A two-electron InSb quantum dot in a magnetic field

Two electrons move in a continuous plane with ħω₀ = 3 meV of parabolic confinement and a perpendicular field of 0.4 T. InSb is modelled by one band with m* = 0.014, dielectric constant 16.8 and |g*| = 51, taking 1 hartree = 27211.4 meV and μ_B = 0.057884 meV/T as exact. Is the ground state a singlet or a triplet?

Bounds on ε, on energies and on the fields at which levels change order are rounded outwards (lower ones down, upper ones up). Percentages come from the printed bounds.

In meV, ½ħω_c = 0.057884 × 0.4/0.014 = 1.65383, ħω = √(3² + 1.65383²) = 3.42566, and the effective hartree is 27211.4 × 0.014/16.8² = 1.34977. So the relative motion is p² + r²/4 + λ/r with λ = √(1.34977/3.42566) = 0.627708. If λ/r raises its lowest level of angular momentum m by ε, the energy is 3.42566(2 + m + ε) − 1.65383m, less 51 × 0.057884 × 0.4 = 1.1808 for the triplets of odd m. Only m ≥ 0 can win.

In the free state, Bazley gives ε ≥ min(λ/⟨r⟩, 2), and first order ε ≤ λ⟨r⟩/(2m + 1). The tangent 1/r ≥ 3/2a − r²/2a³ leaves an oscillator.
m | ⟨r⟩ | Bazley | a | tangent | first order
0 | √(π/2) | 0.500 | 1.6 | 0.5885 + 1(√0.6935 − 1), so 0.421 | 0.787
1 | (3/2)√(π/2) | 0.333 | 2.1 | 0.4484 + 2(√0.8644 − 1), so 0.307 | 0.394
2 | (15/8)√(π/2) | 0.267 | 2.5 | 0.3766 + 3(√0.9197 − 1), so 0.253 | 0.296

Now let f be that state times n powers of r. Rayleigh–Ritz gives upper bounds, and the inner projection λ/r ≥ λ|g⟩⟨g|r|g⟩⁻¹⟨g|, on the functions g = (free Hamiltonian − energy)f, gives lower ones.
m | at λ = 0 | simple bounds | n = 8
0 | 6.851 | [8.564, 9.548] | [9.16482, 9.16483]
1 | 7.442 | [8.583, 8.793] | [8.74786, 8.74787]
2 | 10.395 | [11.309, 11.409] | [11.39095, 11.39096]
The tangent at a = 2.9 puts m = 3 above 11.740 even with the Zeeman term, and rises by about 1.7 for each further m. So the ground state is the m = 1 triplet, with the m = 0 singlet 0.41695 to 0.41697 meV higher. Of the listed m, the simple bounds would leave m = 0 and 1 open.

The first five m have these energies at other fields, where a higher m may lie lower.
B (T) | ħω | λ | m = 0 | m = 1 | m = 2 | m = 3 | m = 4
0 | √(9 + 0²) = 3.000 | 0.6708 | [8.145, 8.146] | [10.219, 10.220] | [12.931, 12.932] | [15.780, 15.781] | [18.685, 18.686]
0.1 | √(9 + 0.41346²) = 3.0284 | 0.6676 | [8.213, 8.214] | [9.601, 9.602] | [12.222, 12.223] | [14.390, 14.391] | [17.204, 17.205]
0.2 | √(9 + 0.8269²) = 3.112 | 0.6586 | [8.414, 8.415] | [9.160, 9.161] | [11.742, 11.743] | [13.283, 13.284] | [16.061, 16.062]
0.6 | √(9 + 2.481²) = 3.893 | 0.5888 | [10.272, 10.273] | [8.820, 8.821] | [11.672, 11.673] | [11.141, 11.142] | [14.215, 14.216]
0.8 | √(9 + 3.3077²) = 4.4655 | 0.5498 | [11.617, 11.618] | [9.223, 9.224] | [12.385, 12.386] | [10.997, 10.998] | [14.399, 14.400]
1.2 | √(9 + 4.961²) = 5.798 | 0.4825 | [14.703, 14.704] | [10.600, 10.601] | [14.568, 14.569] | [11.651, 11.652] | [15.896, 15.897]

These selected pairs of levels provably change order:
m | n | between (T) | width/upper end | time
0 and 1 | 2 | 0.3241 and 0.3278 | 1.1% | 0.25 s
0 and 1 | 3 | 0.32531 and 0.32552 | 0.065% | 0.24 s
0 and 1 | 4 | 0.32536 and 0.32539 | 0.0092% | 0.24 s
1 and 3 | 8 | 2.48572 and 2.48573 | 0.00040% | 0.29 s